Ground-state bootstrap of two planar rotors with chiral coupling

The angles φⱼ have period 2π, and nⱼ = −i ∂/∂φⱼ has no cut-off. H = n₁² + n₂² + V, with
  V = −2 cos 2φ₁ + sin(φ₁ − φ₂) − 2 cos 2φ₂.
Bound the ground energy E₀ on both sides.

Bounds are rounded outwards (lower ones down, upper ones up). Gaps and growth factors come from the printed numbers.

The ground state is invariant under (φ₁, φ₂) → (−φ₁, −φ₂ + π), (φ₁, φ₂) → (φ₁ + π, φ₂ + π) and (φ₁, φ₂) → (φ₂, φ₁ + π). For an angle θ, write i[H, θ] = 2κm with [θ, m] = i, and V′ = i[m, V]. The stationarity of m sin tθ is the recursion 2κt⟨m cos tθ m⟩ = ⟨V′ sin tθ⟩ − ½κt³⟨cos tθ⟩. For instance, at t = 1:
  θ = 2φ₁: κ = 4, m = 0.5n₁, V′ = 2 sin 2φ₁ + 0.5 cos(φ₁ − φ₂)
    ⟨m cos θ m⟩ = (4 − 8⟨cos 2φ₁⟩ + ⟨sin(φ₁ + φ₂)⟩ − 4⟨cos 4φ₁⟩ + ⟨sin(3φ₁ − φ₂)⟩)/32
  θ = φ₁ − φ₂: κ = 2, m = 0.5n₁ − 0.5n₂, V′ = 2 sin 2φ₁ + cos(φ₁ − φ₂) − 2 sin 2φ₂
    ⟨m cos θ m⟩ = 0.5⟨cos(φ₁ + φ₂)⟩ − 0.25⟨cos(φ₁ − φ₂)⟩ − 0.25⟨cos(3φ₁ − φ₂)⟩ + 0.125⟨sin(2φ₁ − 2φ₂)⟩ − 0.25⟨cos(φ₁ − 3φ₂)⟩

For a real periodic F, H is the local energy ε = (H exp F)/exp F plus a positive form in the operators ∂ⱼ − ∂ⱼF. Take
  F = 0.35 cos 2φ₁ − 0.27 sin(φ₁ − φ₂) + 0.35 cos 2φ₂
  ∂₁F = −0.7 sin 2φ₁ − 0.27 cos(φ₁ − φ₂)
  ∂₂F = 0.27 cos(φ₁ − φ₂) − 0.7 sin 2φ₂
  ε = −0.5629 − 0.6 cos 2φ₁ + 0.46 sin(φ₁ − φ₂) − 0.6 cos 2φ₂ + 0.245 cos 4φ₁ − 0.189 sin(3φ₁ − φ₂) − 0.0729 cos(2φ₁ − 2φ₂) − 0.189 sin(φ₁ − 3φ₂) + 0.245 cos 4φ₂
A sum of squares proves ε ≥ −1.5, so E₀ ≥ −1.5.

At level L, an operator O combines products of up to L of V's exponentials, and of up to L − 1 with one nⱼ. Every state has ⟨O†O⟩ ≥ 0, and the ground state is stationary and has ⟨O†[H, O]⟩ ≥ 0 too. The least and greatest ⟨H⟩ that they allow bound E₀, by exactly checked semidefinite duals. The gap is from the lower bound to the best trial energy, relative to the energy gained from V, −E₀ ≈ 1.06.

L | operators | lower, from ⟨O†O⟩ alone | lower | upper | gap | seconds
1 | 9 | −1.493 | −1.250 | none | 0.18 | 0.06
2 | 35 | −1.087 | −1.0595 | 0.069 | 0.0023 | 0.2
3 | 85 | −1.0596 | −1.0571007 | −0.438 | 3.4×10⁻⁶ | 2

Trial states give E₀ ≤ −0.910 (a product state) and E₀ ≤ −1.0570971 (all |nⱼ| ≤ 15). The bootstrap's upper bound can't pass about −0.91, the ground energy with n shifted by (1/3, 1/3), whose commutators are the same. With constraints left out at level 2:

restriction | lower | distance from the best trial energy grows by
no exponential multiplies an nⱼ | −1.091 | ×14
only multiples of one term's angle | −1.074 | ×7.0
⟨O†[H, O]⟩ ≥ 0 only at level 1, stationarity kept | −1.084 | ×11
no product of two exponentials | −1.105 | ×20
no new operator uses 2φ₁ or 2φ₂ | −1.184 | ×53

The constraints bound other means too. The last two columns are uncertified.

mean of | certified at level 2, with ⟨H⟩ ≤ the trial energy | an optimum of ⟨O†O⟩ ≥ 0 at level 1 | product state
sin(φ₁ − φ₂) | [−0.317, −0.269] | −0.29 | −0.0053
cos 2φ₁ | [0.383, 0.404] | 0.49 | 0.42
n₁² | [0.388, 0.425] | 0.39 | 0.38
n₁n₂ | [−0.063, −0.043] | −0.040 | 0 within 10⁻⁴

Second-order perturbation theory gives −1.250, which is provably too low. The harmonic approximation min V + ½Σω, with min V ≈ −4.123 and ω ≈ 3.94, 4.06, gives −0.123, which is provably too high.